Casimir inequalities for a spin-(1, ½) Heisenberg strip with two sites, one triangle and one square per cell

Each cell n ∈ ℤ has spins aₙ and bₙ of lengths 1 and ½ (ħ = 1), and

H = Σₙ [aₙ·bₙ + aₙ·aₙ₊₁ + aₙ·bₙ₊₁ + bₙ·aₙ₊₂].

Bound the ground-state energy per cell, e, in exact rationals by adding angular momenta.

Bounds and percentage ranges are rounded outwards (lower ends down, upper ends up), but a fraction's decimal after ≈ is rounded to the nearest. The gap and percentages come from the printed bounds.

Averaged over n, let x = ⟨aₙ·bₙ⟩, y = ⟨aₙ·aₙ₊₁⟩, z = ⟨aₙ·bₙ₊₁⟩ and u = ⟨bₙ·aₙ₊₂⟩, so that e = x + y + z + u. A block here is two groups of spins, with one coupling inside each and one between them. The pairs in a group of total length A add up to [A(A + 1) − Σs(s + 1)]/2, and groups of lengths A ≥ B have a scalar product in [−B(A + 1), AB]. A block's lowest level is a linear inequality on the means, and a linear program combines these.

Single bonds give x ≥ −1, y ≥ −2, z ≥ −1 and u ≥ −1, so e ≥ −1 − 2 − 1 − 1 = −5.

Blocks of three spins:
- (a₁ + a₂ + b₂)² ≥ 3/4 (spin ½ or more) puts its three pairs' sum at or above (3/4 − 2×2 − 3/4)/2, so x + y + z ≥ −2 (the last optimum had −4).
Then e = (x + y + z) + u ≥ −2 − 1 = −3. An optimal point is x = −1/2, y = −1, z = −1/2, u = −1. Such blocks of four, five or six gain nothing in x, y, z and u alone.

Bring in the uncoupled p = ⟨aₙ·aₙ₊₂⟩ and q = ⟨aₙ·aₙ₊₃⟩, which must cancel in the end:
- With a₁ + a₂ + a₄ of length 0, 1, 2 or 3, 4 b₂·(a₁ + a₂ + a₄) + a₁·a₂ + a₁·a₄ + a₂·a₄ is at least 0 − 3 = −3, −4 − 2 = −6, −6 + 0 = −6 or −8 + 3 = −5, so 4x + y + 4z + 4u + p + q ≥ −6.
- a₃·(b₁ + a₂ + a₄) ≥ −1×(5/2 + 1), so 2y + u ≥ −7/2.
- With a₁ + a₂ of length 0, 1 or 2, −a₄·(a₁ + a₂) + a₁·a₂ is at least 0 − 2 = −2, −1 − 1 = −2 or −2 + 1 = −1, so y − p − q ≥ −2.
Then e = (1/5)(x + y + z) + (1/5)(4x + y + 4z + 4u + p + q) + (1/5)(2y + u) + (1/5)(y − p − q) ≥ −2/5 − 6/5 − 7/10 − 2/5 = −27/10 = −2.7. An optimal point is x = −3/10, y = −7/5, z = −3/10, u = −7/10, p = 1, q = −2/5.

Bring in the uncoupled r = ⟨bₙ·aₙ₊₁⟩ and t = ⟨bₙ·aₙ₊₃⟩, which must cancel in the end:
- With a₁ + b₁ + a₂ of length ½, 3/2 or 5/2, −3 a₄·(a₁ + b₁ + a₂) + 2 (a₁·b₁ + a₁·a₂ + b₁·a₂) is at least −3/2 − 4 = −11/2, −9/2 − 1 = −11/2 or −15/2 + 4 = −7/2, so 2x + 2y − 3p − 3q + 2r − 3t ≥ −11/2.
- With b₁ + a₂ + a₄ of length ½, 3/2 or 5/2, 5 a₃·(b₁ + a₂ + a₄) + 2 (b₁·a₂ + b₁·a₄ + a₂·a₄) is at least −5 − 4 = −9, −25/2 − 1 = −27/2 or −35/2 + 4 = −27/2, so 10y + 5u + 2p + 2r + 2t ≥ −27/2.
- With a₁ + b₂ of length ½ or 3/2, −3 a₃·(a₁ + b₂) + 2 a₁·b₂ is at least −3/2 − 2 = −7/2 or −9/2 + 1 = −7/2, so 2z − 3p − 3r ≥ −7/2.
- b₁·a₂ ≤ ½×1, so r ≤ 1/2.
Then e = (11/63)(x + y + z) + (4/21)(4x + y + 4z + 4u + p + q) + (2/63)(2x + 2y − 3p − 3q + 2r − 3t) + (1/21)(10y + 5u + 2p + 2r + 2t) + (2/21)(y − p − q) + (2/63)(2z − 3p − 3r) − (4/63)r ≥ −22/63 − 8/7 − 11/63 − 9/14 − 4/21 − 1/9 − 2/63 = −37/14 ≈ −2.6429. An optimal point is x = −5/14, y = −9/7, z = −5/14, u = −9/14, p = 3/7, q = 2/7, r = 1/2, t = 5/14.

All two-group blocks of up to six among seven consecutive spins (ordered a₁, b₁, a₂, …), with 12 unknowns, give e ≥ −2.5219 from 12 inequalities, a separate certificate that is not printed. The uncoupled p, q, r and t were picked with hindsight, by trying subsets of the means in this program's certificate.

From above, take products of blocks in which two groups at full length are coupled to their least total spin. The projection theorem gives the moments, and a bond between blocks has their product. Periods of 1, 2, 3 and 4 cells were searched.
- Single spins, repeated every two cells: point a₁, b₂ up and b₁, a₂ down. Then x = −1/2, y = −1, z = 1/2 and u = −1/2, so e ≤ −3/2 = −1.5.
- Pairs: nothing lower was found.
- Up to four spins, repeated every four cells: couple a₁ + a₃ (spin 2) with b₁ + a₂ (spin 3/2) to total spin ½, pointing up, so that, for example, ⟨a₁·b₁⟩ = −3/4, ⟨a₁·a₂⟩ = −3/2, ⟨aᶻ₁⟩ = 1/2, ⟨bᶻ₁⟩ = −1/6 and ⟨aᶻ₂⟩ = −1/3; couple b₂ + b₄ (spin 1) with a₄ to a singlet, so that, for example, ⟨b₂·a₄⟩ = −1; point b₃ down. Then x = (−3/4 + 0 − 1/4 − 1)/4 = −1/2, y = (−2×3/2 + 2×0)/4 = −3/4, z = (3×0 + 1/6)/4 = 1/24 and u = (−3/4 − 1 − 1/4 + 0)/4 = −1/2, so e ≤ −41/24 ≈ −1.7083.

Numerically, locally translation-invariant density matrices on 9 spins certify e ≥ −2.299 (2 s for the best cluster tried), and a matrix-product state of bond dimension 32 certifies e ≤ −2.224 (1 s). The gap between the rational bounds −2.5219 (from all two-group blocks) and −41/24 is 0.814, about 37% of |e| ≈ 2.224. By the numerical bounds, the rational lower bound's own error is 27 to 37% of that gap.

The matrix-product state has x = −0.464, y = −1.104, z = 0.123, u = −0.779, p = 0.569, q = −0.250, r = 0.430 and t = 0.347 (uncertified). Its excess over −37/14 is the sum of each inequality's slack times its multiplier:

inequality | slack | multiplier | product
x + y + z ≥ −2 | 0.555 | 11/63 | 0.097
4x + y + 4z + 4u + p + q ≥ −6 | 0.735 | 4/21 | 0.140
2x + 2y − 3p − 3q + 2r − 3t ≥ −11/2 | 1.226 | 2/63 | 0.039
10y + 5u + 2p + 2r + 2t ≥ −27/2 | 1.257 | 1/21 | 0.060
y − p − q ≥ −2 | 0.577 | 2/21 | 0.055
2z − 3p − 3r ≥ −7/2 | 0.749 | 2/63 | 0.024
r ≤ 1/2 | 0.070 | 4/63 | 0.004

These products, from the rounded means, add up to 0.419.